Four strictly correlated electrons in a row of two model atoms

On a continuous line, the density ρ is a sum of normalized peaks, with weights 2.25 for exp(−|x|) and 1.75 for exp(−3|x − 2|). Pairs at distance d repel with w = 1/(d + 1). V is the least mean repulsion of any plan, a joint distribution of the four positions with density ρ.

Bounds on the repulsion are rounded outwards (lower ones down, upper ones up), but the terms of a sum to the nearest. Gaps come from the printed numbers.

Let N(x) be the mean number to the left of x. For falling, convex w, Seidl's plan is optimal (Colombo, De Pascale and Di Marino): draw t uniformly from (0, 1), and put the electrons where N(x) = t, t + 1, t + 2 and t + 3. It keeps the count in every interval as steady as whole numbers allow. Here the electrons' territories meet at x = −0.12, 1.22 and 2.01.

To bound its energy, cut t into K equal slices. Since w is convex, a pair's mean repulsion in a slice is at least w at its mean distance (Jensen), and at most the chord of w there, drawn across all distances that the positions' ranges allow (w at the least, if they are unbounded). For K = 5, with the chords from unrounded positions:
t | ranges of the positions | mean positions | repulsion ≥ | ≤
0 to 0.2 | −∞ to −1.73, −0.12 to 0.07, 1.22 to 1.51, 2.01 to 2.09 | −2.727, −0.025, 1.371, 2.050 | 0.2701 + 0.1962 + 0.1731 + 0.4174 + 0.3252 + 0.5956 ≥ 1.977 | 2.199
0.2 to 0.4 | −1.73 to −1.03, 0.07 to 0.27, 1.51 to 1.70, 2.09 to 2.20 | −1.341, 0.167, 1.610, 2.145 | 0.3987 + 0.2531 + 0.2229 + 0.4093 + 0.3358 + 0.6515 ≥ 2.271 | 2.299
0.4 to 0.6 | −1.03 to −0.63, 0.27 to 0.53, 1.70 to 1.83, 2.20 to 2.36 | −0.818, 0.398, 1.770, 2.277 | 0.4513 + 0.2787 + 0.2442 + 0.4216 + 0.3473 + 0.6636 ≥ 2.406 | 2.431
0.6 to 0.8 | −0.63 to −0.34, 0.53 to 0.86, 1.83 to 1.93, 2.36 to 2.66 | −0.48, 0.69, 1.88, 2.49 | 0.4608 + 0.2976 + 0.2519 + 0.4566 + 0.3571 + 0.6211 ≥ 2.445 | 2.475
0.8 to 1 | −0.34 to −0.12, 0.86 to 1.22, 1.93 to 2.01, 2.66 to ∞ | −0.226, 1.037, 1.972, 3.255 | 0.4419 + 0.3127 + 0.2232 + 0.5168 + 0.3108 + 0.4380 ≥ 2.243 | 2.567

Averaging over the slices, with the last upper bound standing for V in gap/V:
K | V ≥ | V ≤ | gap/V | time
1 | 2.22 | 3.90 | 74% | <0.01 s
2 | 2.24 | 2.76 | 23% | <0.01 s
5 | 2.2684 | 2.3942 | 5.5% | 0.02 s
20 | 2.2802 | 2.2984 | 0.80% | 0.06 s
100 | 2.28239 | 2.28441 | 0.088% | 0.3 s
500 | 2.282618 | 2.282854 | 0.010% | 1 s

The dual certificate is the Kantorovich potential u, whose slope at x is the leftward force from the other electrons when one is at x. With u(−∞) = 0, uncertified and from unrounded positions:
x | ρ | N(x) | the others | u′ | u
−4.5 | 0.012 | 0.012 | −0.1, 1.2, 2.0 | 0.07 | 0.47
−4 | 0.021 | 0.021 | −0.1, 1.3, 2.0 | 0.09 | 0.51
−3.5 | 0.034 | 0.034 | −0.1, 1.3, 2.0 | 0.10 | 0.56
−3 | 0.056 | 0.056 | −0.1, 1.3, 2.0 | 0.13 | 0.61
−2.5 | 0.092 | 0.092 | 0.0, 1.4, 2.0 | 0.16 | 0.68
−2 | 0.15 | 0.152 | 0.0, 1.4, 2.1 | 0.20 | 0.77
−1.5 | 0.25 | 0.251 | 0.1, 1.6, 2.1 | 0.25 | 0.89
−1 | 0.41 | 0.414 | 0.3, 1.7, 2.2 | 0.32 | 1.03
−0.5 | 0.68 | 0.683 | 0.7, 1.9, 2.5 | 0.37 | 1.20
0 | 1.1 | 1.127 | −2.2, 1.4, 2.1 | 0.18 | 1.36
0.5 | 0.71 | 1.577 | −0.7, 1.8, 2.3 | 0.10 | 1.42
1 | 0.54 | 1.880 | −0.2, 2.0, 2.9 | 0.18 | 1.49
1.5 | 0.84 | 2.194 | −1.8, 0.1, 2.1 | 0.17 | 1.57
2 | 2.8 | 2.973 | −0.1, 1.2, 3.9 | −0.28 | 1.63
2.5 | 0.68 | 3.712 | −0.5, 0.7, 1.9 | −0.58 | 1.34
3 | 0.19 | 3.900 | −0.2, 1.0, 2.0 | −0.41 | 1.09
3.5 | 0.063 | 3.956 | −0.2, 1.1, 2.0 | −0.29 | 0.92
4 | 0.027 | 3.977 | −0.1, 1.2, 2.0 | −0.22 | 0.79
4.5 | 0.014 | 3.987 | −0.1, 1.2, 2.0 | −0.17 | 0.70

Moving the peaks, with their shapes fixed (K = 200):
centres | V ≥ | V ≤
0, 1 | 2.71199 | 2.71273
0, 1.5 | 2.48866 | 2.48942
0, 3 | 1.96244 | 1.96329
0, 4 | 1.74935 | 1.75011